Bounds from closed walks for the Hubbard model on the square-hexagon-dodecagon lattice at n = 1

Spin-½ electrons move on an infinite two-dimensional lattice with sites A, B, C, D, E, F, G, L, M, O, Q and R in each cell. Each cell's bonds, with the far end's cell offset in brackets, are of three types:
  α: A–B, C–D, E–F, G–L, M–O, Q–R
  β: A–R, B–C, D–E, F–G, L–M, O–Q
  γ: A–F(1,0), R–G(1,0), B–M(0,1), C–L(0,1), O–E(1,−1), Q–D(1,−1)
Each site has three bonds.

  H = −Σ_bonds t T_ij + Σ_sites U d_i,

with T_ij = Σ_σ (c†_iσ c_jσ + h.c.), n_i = n_i↑ + n_i↓ and d_i = n_i↑ n_i↓. Here t = 1 and U = 12. There is n = 1 electron per site, and e is the ground-state energy per site. What do closed walks prove about e and ⟨d⟩?

Bounds are rounded outwards (lower ones down, upper ones up). Gaps come from the printed bounds, as does the percentage after “at least”, which is rounded down.

The Langer–Mattis bound. The lattice is bipartite, with A, C, E, G, M and Q on one side and B, D, F, L, O and R on the other, so averaging over particle–hole conjugation makes every ⟨n_iσ⟩ = ½. Then b_iσ = (2n_i,−σ − 1)c_iσ has {b, b†} = 1 and ⟨{c, b†}⟩ = 0, so c and b obey Pauli's principle as two orbitals would. Since d = (c†b + b†c)/4 + n_σ/2, H is quadratic in them apart from U/4 per site, and a level ε of the hopping matrix gives the block [[ε, 1.5], [1.5, 0]] for each spin. Filling the negative levels gives
  e ≥ 3 − avg √(ε² + 9),
where avg is the mean over that matrix's spectrum. The Fermi sea in a staggered magnetic field ±Δ has ⟨d_i⟩ = ¼ − m_i², m_i being its staggered shift of ⟨n_i↑⟩. With |U|m² ≥ 2Δm − Δ²/|U|,
  e ≤ 3 + Δ²/12 − avg √(ε² + Δ²).

At wave vector k the levels solve ε¹² − 18ε¹⁰ + 111ε⁸ − (280 + 12 cos k₁ + 12 cos k₂ + 12 cos(k₁ − k₂))ε⁶ + (267 + 60 cos k₁ + 60 cos k₂ + 60 cos(k₁ − k₂))ε⁴ − (102 + 60 cos k₁ + 60 cos k₂ + 8 cos(k₁ + k₂) + 60 cos(k₁ − k₂) + 8 cos(2k₁ − k₂) + 8 cos(k₁ − 2k₂))ε² + 15 + 16 cos k₁ + 16 cos k₂ + 2 cos 2k₁ + 4 cos(k₁ + k₂) + 16 cos(k₁ − k₂) + 2 cos 2k₂ + 4 cos(2k₁ − k₂) + 4 cos(k₁ − 2k₂) + 2 cos(2k₁ − 2k₂) = 0. Let w count the walks of j steps to each site. Then Σw², averaged over the start, is M_2j = avg ε^2j.
  From A (and likewise B, C, D, E, F, G, L, M, O, Q and R), by j:
    1: 1 on B, R, F(1,0). Σw² = 3.
    2: 3 on A; 2 on G(1,0); 1 on C, Q, M(0,1), E(1,0). Σw² = 17.
    3: 6 on R, F(1,0); 5 on B; 2 on L(0,1), O(0,1), L(1,0); 1 on D, O, D(1,−1), D(1,0). Σw² = 113.
    4: 17 on A; 14 on G(1,0); 9 on M(0,1), E(1,0); 8 on C, Q; 3 on Q(0,1), C(1,−1); 2 on G(0,1), E(1,−1), M(1,0); 1 on Q(−1,1), E, M, C(1,0). Σw² = 809.
    5: 40 on F(1,0); 39 on R; 34 on B; 21 on O(0,1); 19 on L(0,1), L(1,0); 13 on D(1,−1), D(1,0); 11 on O; 10 on D; 5 on B(1,−1); 3 on R(−1,1), R(0,1); 2 on O(−1,1), F(0,1), F(1,−1), O(1,0); 1 on B(0,−1), F, L, B(1,0), L(1,1). Σw² = 6063.
    6: 113 on A; 98 on G(1,0); 74 on M(0,1), E(1,0); 63 on C, Q; 37 on Q(0,1), C(1,−1); 26 on E(1,−1), M(1,0); 24 on G(0,1); 15 on Q(−1,1), C(1,0); 13 on E, M; 5 on A(−1,1), A(1,−1); 4 on G(1,1); 3 on A(0,−1), A(0,1); 2 on 8 sites; 1 on A(−1,0), A(1,0). Σw² = 46835.
So M_2 = 3, M_4 = 17, M_6 = 113, M_8 = 809, M_10 = 6063 and M_12 = 46835.

In x = ε², the square root has negative even derivatives and positive odd ones. So Gauss's quadrature overestimates its mean, and Radau's, with an extra node at x = 0, underestimates it.
  One Gauss node, at M_2: e ≥ 3 − √(3 + 9) ≥ −0.4642.
  One Radau node, at M_4/M_2 = 17/3 with weight M_2²/M_4 = 9/17, and Δ = 5.8: 3 + 841/300 − (8/17) × 5.8 − (9/17)√(17/3 + 33.64) gives e ≤ −0.2452.
More nodes are zeros of the orthogonal polynomials P_(j+1) = εP_j − a_j P_(j−1), with a_j = 3, 8/3, 25/12, 2.37, 4988/1975, 135325/98513. Each sum is of weight × square root, and its bound is certified from unrounded values.
  Gauss, to M_6: 4x² − 31x + 25 = 0 at 0.914320 and 6.835680; 0.647770 × 3.148701 + 0.352230 × 3.979407 ≈ 3.441301, so e ≥ −0.4414.
  Radau, to M_8, Δ = 5.8: 25x² − 253x + 492 = 0 at 2.62616 and 7.49384; 0.32114 × 5.80000 + 0.42880 × 6.02214 + 0.25006 × 6.41357 ≈ 6.04868, so e ≤ −0.2453.
  Gauss, to M_10: 79x³ − 999x² + 3101x − 1247 = 0 at 0.47091, 4.20702 and 7.96764; 0.49970 × 3.07748 + 0.32481 × 3.63415 + 0.17549 × 4.11918 ≈ 3.44110, so e ≥ −0.4411.
  Radau, to M_12, Δ = 5.8: 1247x³ − 17482x² + 66284x − 53395 = 0 at 1.09926, 4.79291 and 8.12708; 0.20275 × 5.80000 + 0.35806 × 5.89400 + 0.28880 × 6.19943 + 0.15039 × 6.46275 ≈ 6.04868, so e ≤ −0.2453.
Walks of 16, 24 or 32 steps give −0.4411 ≤ e ≤ −0.2453, in 0.1 s. By Radau's rule the lower formula is at most −0.4410.

Anderson's bound instead spreads one cell of H − μN over equivalent terms of an operator h on the sites A00 B00 C00 L01 M01 O01, numbered from 1, and takes its lowest level over all particle numbers. Sites are named by position, so B10 is site B of cell (1,0). The best weights, at μ = 6.34, round to
  h = −6(T_12 + T_56)/2 − 6(T_23 + T_45)/2 − 5.47 T_25 − 0.53 T_34 + 3.41(d_1 + d_6)/2 + 129.59(d_2 + d_5)/2 + 11(d_3 + d_4)/2 − 3.07(n_1 + n_6)/2 − 66.15(n_2 + n_5)/2 − 6.86(n_3 + n_4)/2.
With 0, 1, 2, … electrons the lowest levels are about 0.00, −39.04, −69.14, −72.99, −76.85, −78.65, −80.394, −80.02, −79.58, −77.08, −74.59, −45.85, −8.16. The proved minimum gives e ≥ [−80.3937 + 6.34 × 12]/12 ≥ −0.3595.
Below, U varies, and the best bounds' gap is relative to |upper bound|.
U | Langer–Mattis | cluster | upper bound | gap
3 | −0.9774 | −1.0824 | −0.7917 | 23%
6 | −0.7104 | −0.6945 | −0.4661 | 49%
12 | −0.4411 | −0.3595 | −0.2453 | 47%
24 | −0.2410 | −0.1750 | −0.1244 | 41%
48 | −0.1238 | −0.0856 | −0.0623 | 37%
The cluster is better at U = 6, 12, 24 and 48. At large U the two formulas tend to −6/|U| and −3/|U|.

At U = 12, a matrix-product state of bond dimension 120 on independent strips improves the upper bound to −0.2812, so at least 18% of the gap between the two 32-step bounds lies on the upper side. Thus −0.3595 ≤ e ≤ −0.2812. The lower bound comes from the cluster, as worked above. Since e is concave in U with slope ⟨d⟩, the chord to U = 24 gives ⟨d⟩ ≥ (−0.1750 + 0.2812)/12 ≥ 0.008, and that to U = 6 gives ⟨d⟩ ≤ (−0.2812 + 0.6945)/6 ≤ 0.069. Uncertified, the lower formula's slope is 0.029, and the best trial state has 0.021.